Densest packings on the hcp lattice that avoid given separations

The infinite hcp lattice consists of the integer points (x, y, z) with x − y ≡ 0 mod 3 for even z and x − y ≡ 1 mod 3 for odd z, with metric R² = x² + xy + y² + 2z². Each site has an occupation n = 0 or 1. Pairs fall into symmetry classes, and no two particles may form a pair of an excluded class.

class | R² | example | pairs per site
1 | 3 | (0,0,0) to (1,1,0), Δz = 0 | 3
2 | 6 | (0,0,0) to (0,2,1) | 3
3 | 8 | (0,0,0) to (0,0,2) | 1
4 | 9 | (0,0,0) to (2,1,1), Δz = ±1 | 6
5 | 11 | (0,0,0) to (1,1,2) | 6

Bound the greatest density θ of this hard-core gas, over all configurations, when the excluded classes are {1, 2, 3}, {1, 2, 3, 4} or {1, 2, 3, 4, 5}.

An inequality that holds in every state of a small cluster can be averaged over all the cluster's symmetry images. That makes it a linear constraint on θ = ⟨n⟩ and on each class's P = ⟨nᵢnⱼ⟩ in any configuration, periodic or not. Below, a, b, c, … are the values on a cluster's sites, in order, and brackets give the classes of their pairs.

Excluding {1, 2, 3}.
On the pair a (0,0,0), b (1,1,0) [excluded], ⟨(1−a)(1−b)⟩ = 1 − 2θ ≥ 0. Hence θ ≤ 1/2.
On the equilateral triangle a (0,0,0), b (1,1,0), c (−1,2,0) [all pairs excluded], only one particle fits, so 1 − 3θ ≥ 0. Hence θ ≤ 1/3.
On the regular tetrahedron a (2,−1,0), b (0,0,0), c (1,1,0), d (1,0,1) [ab, ac, bc excluded; ad, bd, cd in a further class 1′, with R² = 3], the integer N = a+b+c−d has ⟨N⟩ = 2θ and ⟨N²⟩ = 4θ − 6P₁′, so N(N−1) ≥ 0 gives θ − 3P₁′ ≥ 0. On the regular octahedron a (0,0,0), b (1,1,0), c (−1,2,0), d (1,0,1), e (−1,1,1), f (0,2,1) [ab, ac, af, bc, be, cd, de, df, ef excluded; ad, ae, bd, bf, ce, cf in 1′], N = a+b+c+d+e+f has ⟨N⟩ = 6θ and ⟨N²⟩ = 6θ + 12P₁′, so (N−1)(N−2) ≥ 0 gives 1 − 6θ + 6P₁′ ≥ 0. Adding these two with weights 2 and 1 cancels P₁′ and leaves 1 − 4θ ≥ 0. Hence θ ≤ 1/4.
With particles only at (0,0,0), (1,0,1), with periods (1,1,2), (1,1,−2), (−2,4,0) (8-site cell, space group C2/c), θ = 1/4 is attained.

Excluding {1, 2, 3, 4}.
On a (1,0,−1), b (2,1,−1), c (0,2,−1), d (2,−1,0), e (0,0,0), f (3,0,0), g (−2,1,0), k (1,1,0), l (−1,2,0), m (2,2,0), o (0,3,0), p (1,0,1), r (2,1,1), s (0,2,1), add these lines, whose means follow the arrows:
  −(d + e + l + o) − 3(a + c + p + s) − 4(f + m) → −24θ
  dm + ef + fo + lm − 4gk → 0, in a further class 4′, with R² = 9
  2(as + cp) − (ar + bp + bs + cr) → 0, in a further class 5, with R² = 11
  em + fl − 2do → 0, in a further class 6, with R² = 12
Over 72 allowed states the least sum is −4, so 1 − 6θ ≥ 0. Hence θ ≤ 1/6.
With particles only where 2x − z ≡ 1 mod 6 (6-site cell, space group R32), θ = 1/6 is attained.

Excluding {1, 2, 3, 4, 5}.
On a cluster of 24 sites, optimized weights (not listed), checked on all 450 allowed states, give 9 − 73θ ≥ 0. Hence θ ≤ 9/73.
With particles only at (0,0,0), (2,1,3), with periods (3,0,0), (0,3,0), (0,0,6) (18-site cell, space group Cmcm), θ = 1/9, which is 8/657 short.

excluded classes | sites in the largest cluster that the bound uses | upper bound | packing's density | gap relative to that density
{1, 2, 3} | 6 | 1/4 | 1/4 | 0
{1, 2, 3, 4} | 14 | 1/6 | 1/6 | 0
{1, 2, 3, 4, 5} | 24 | 9/73 | 1/9 | 11%